Bounds on the magnetization curve of the spin-1/2 Heisenberg antiferromagnet on the bilayer kagome lattice, J = (1, 1)

Spins 1/2 sit on the infinite bilayer kagome lattice. Its 2D cell has six sites (A1 to A6), and A2(0,1) is A2 shifted by (0,1) cells. Each cell's 15 bonds form two symmetry classes:
class 1, J₁ = 1: A1–A2, A1–A2(0,1), A1–A3, A1–A3(−1,1), A2–A3, A2–A3(−1,0), A4–A5, A4–A5(−1,1), A4–A6, A4–A6(0,1), A5–A6, A5–A6(1,0) (in a layer, making separate nets)
class 2, J₂ = 1: A1–A4, A2–A6, A3–A5 (rungs, making dimers)
H = Σ J Sᵢ·Sⱼ − h Σ Sᶻᵢ counts each bond once, with ħ = 1. Bound the ground-state energy per site e at every h ≥ 0, and the field h* at which all spins become polarized.

Decimal bounds and ranges are rounded outwards (lower ends down, upper ends up). Gaps come from the rounded bounds.

Let c₁, c₂ be the mean of ⟨S·S⟩ over each class, and m that of ⟨Sᶻ⟩. Then e = 2c₁ + (1/2)c₂ − hm. A piece with total spin T has Tᶻ ≤ T, so any rising line under its levels, plotted against T, is an operator inequality in Tᶻ. Averaged over the piece's symmetry copies, it holds for these means in any state. S₁, S₂, … are a piece's spins as listed, and a sum of spins shares its letter with its quantum number.

The bond A1–A2 has levels −3/4, 1/4 at T = 0, 1, so c₁ ≥ max[−3/4, 2m − 3/4].
The bond A1–A4 likewise gives c₂ ≥ max[−3/4, 2m − 3/4].
(a) On the triangle {A1, A2, A3}, T = S₁+S₂+S₃ gives S₁·S₂ + S₁·S₃ + S₂·S₃ = (1/2)T(T+1) − 9/8. Its lowest level for each T is −3/4, 3/4 at T = 1/2, 3/2, and Tᶻ averages to 3m. So
  3c₁ ≥ max[−3/4, (9/2)m − 3/2].

Minimizing e under these, with c₁ ≤ 1/4, c₂ ≤ 1/4 and |m| ≤ 1/2, gives a broken line:
h | optimal c₁, c₂ | optimal m | e ≥
0 to 1 | −1/4, −3/4 | 0 | −7/8
1 to 4 | −1/4, −5/12 | 1/6 | −17/24 − (1/6)h
above 4 | 1/4, 1/4 | 1/2 | 5/8 − (1/2)h
As e is concave in h, and its slope is at least −1/2, only the corners need proof, each by a positive combination of the inequalities:
  h = 0: e = (1/2)c₂ + 2c₁ ≥ −3/8 − 1/2 = −7/8
  h = 1: e = (1/2)(c₂ − 2m) + 2c₁ ≥ −3/8 − 1/2 = −7/8
  h = 4: e = (1/2)(c₂ − 2m) + (2c₁ − 3m) ≥ −3/8 − 1 = −11/8

Trial states give upper bounds. In the cone state the spins have azimuth 0° at A1, 120° at A2, 240° at A3, 180° at A4, 60° at A5, 300° at A6 in every cell, and one polar angle θ. So e ≤ −(3/8) sin²θ + (5/8) cos²θ − (1/2)h cos θ, which is least at cos θ = (1/4)h, up to 1.
State 1 has each class-2 bond at its lowest level with T = Tᶻ = 0: c₁ = 0, c₂ = −3/4 and m = 0, so e ≤ −3/8.
State 2 has all spins up: c₁ = 1/4, c₂ = 1/4 and m = 1/2, so e ≤ 5/8 − (1/2)h.

The pieces are added one at a time below. Gaps are relative to 0.375, the size of the trial energy at h = 0. The last column is what the inequalities allow once e is at most the trial energy, before that is rounded.
h | e ≥ from bonds | with (a) | e ≤ | gap | m over its saturated value
0 | −1.875 | −0.875 | −0.375 (state 1) | 133% | ≤ 0.50
1 | −1.875 | −0.875 | −0.437 (cone) | 117% | ≤ 0.63
2 | −1.875 | −1.042 | −0.625 (cone) | 111% | ≤ 0.75
3 | −1.875 | −1.209 | −0.937 (cone) | 73% | 0.06 to 0.88

Above h = 4 the lower bound equals the polarized state's energy, so h* ≤ 4. The cone is lower than that state up to h = 4. So h* = 4 exactly.